Bounds on the magnetization curve of the mixed-spin (1, 3/2) Heisenberg antiferromagnet on the two-sublattice diamond lattice

Spins 1 (A sites) and 3/2 (B sites) sit on the infinite diamond lattice. Its 3D cell has two sites (A, B), and B(1,0,0) is B shifted by (1,0,0) cells. Each cell's four bonds are equivalent, with J = 1: A–B, A–B(1,0,0), A–B(0,1,0), A–B(0,0,−1).
H = Σ J Sᵢ·Sⱼ − h Σ Sᶻᵢ counts each bond once, with ħ = 1. Bound the ground-state energy per site e at every h ≥ 0, and the field h* at which all spins become polarized.

Decimal bounds and ranges are rounded outwards (lower ends down, upper ends up). Gaps come from the rounded bounds.

Let c be the mean of ⟨S·S⟩ over the bonds, and m that of ⟨Sᶻ⟩, which by site letter is m = (1/2)m(A) + (1/2)m(B). Then e = 2c − hm. A piece with total spin T has Tᶻ ≤ T, so any rising line under its levels, plotted against T, is an operator inequality in Tᶻ. Averaged over the piece's symmetry copies, it holds for these means in any state. S₁, S₂, … are a piece's spins as listed, and a sum of spins shares its letter with its quantum number.

The bond A–B has levels −5/2, −1, 3/2 at T = 1/2, 3/2, 5/2, so c ≥ max[−5/2, (3/2)m(A) + (3/2)m(B) − 13/4, (5/2)m(A) + (5/2)m(B) − 19/4].
(a) On the four-arm star {A, B, B(1,0,0), B(0,1,0), B(0,0,−1)}, K = S₂+S₃+S₄+S₅ and T = S₁+K give S₁·K = (1/2)T(T+1) − (1/2)K(K+1) − 1. Its lowest level for each T is −2, −3, −4, −5, −6, −7, −1, 6 at T = 0, 1, 2, 3, 4, 5, 6, 7, and Tᶻ averages to m(A) + 4m(B). So
  4c ≥ max[−7, 6m(A) + 24m(B) − 37, 7m(A) + 28m(B) − 43].

Minimizing e under these, with c ≤ 3/2, |m(A)| ≤ 1 and |m(B)| ≤ 3/2, gives a broken line:
h | optimal c | optimal m(A), m(B) | e ≥
0 to 6 | −7/4 | −1/3, 4/3 | −7/2 − (1/2)h
6 to 10 | −1 | 1/6, 4/3 | −2 − (3/4)h
above 10 | 3/2 | 1, 3/2 | 3 − (5/4)h
As e is concave in h, and its slope is at least −5/4, only the corners need proof, each by a positive combination of the inequalities:
  h = 0: e = 2c ≥ −7/2
  h = 6: e = (2c − 3m(A) − 3m(B)) ≥ −13/2
  h = 10: e = (2c − 5m(A) − 5m(B)) ≥ −19/2

Trial states give upper bounds. In the cone state the spins have azimuth 0° at A, 180° at B in every cell, and one polar angle θ. So e ≤ −3 sin²θ + 3 cos²θ − (5/4)h cos θ, which is least at cos θ = (5/48)h, up to 1.
State 1 has A down and the rest up: c = −3/2 and m = 1/4, so e ≤ −3 − (1/4)h.
State 2 has all spins up: c = 3/2 and m = 5/4, so e ≤ 3 − (5/4)h.

The pieces are added one at a time below. Gaps are relative to 3.000, the size of the trial energy at h = 0. The last column is what the inequalities allow once e is at most the trial energy, before that is rounded.
h | e ≥ from bonds | with (a) | e ≤ | gap | m over its saturated value
0 | −5.000 | −3.500 | −3.000 (state 1) | 17% | ≤ 0.47
2 | −5.500 | −4.500 | −3.500 (state 1) | 33% | ≤ 0.60
4 | −6.000 | −5.500 | −4.041 (cone) | 49% | 0.10 to 0.73
6 | −6.500 | −6.500 | −5.343 (cone) | 39% | 0.24 to 0.84
8 | −8.000 | −8.000 | −7.166 (cone) | 28% | 0.36 to 0.94

Above h = 10 the lower bound equals the polarized state's energy, so h* ≤ 10. The cone is lower than that state up to h = 48/5. Small tilts εu, with u = 3, −2 on A, B, do better. As Σ(uᵢ − uⱼ)² is 100, they change a cell's energy by ε²/2 times hΣSᵢuᵢ² − ΣJSᵢSⱼ(uᵢ − uⱼ)² = 15h − 150, which is negative for h < 10. So h* = 10 exactly.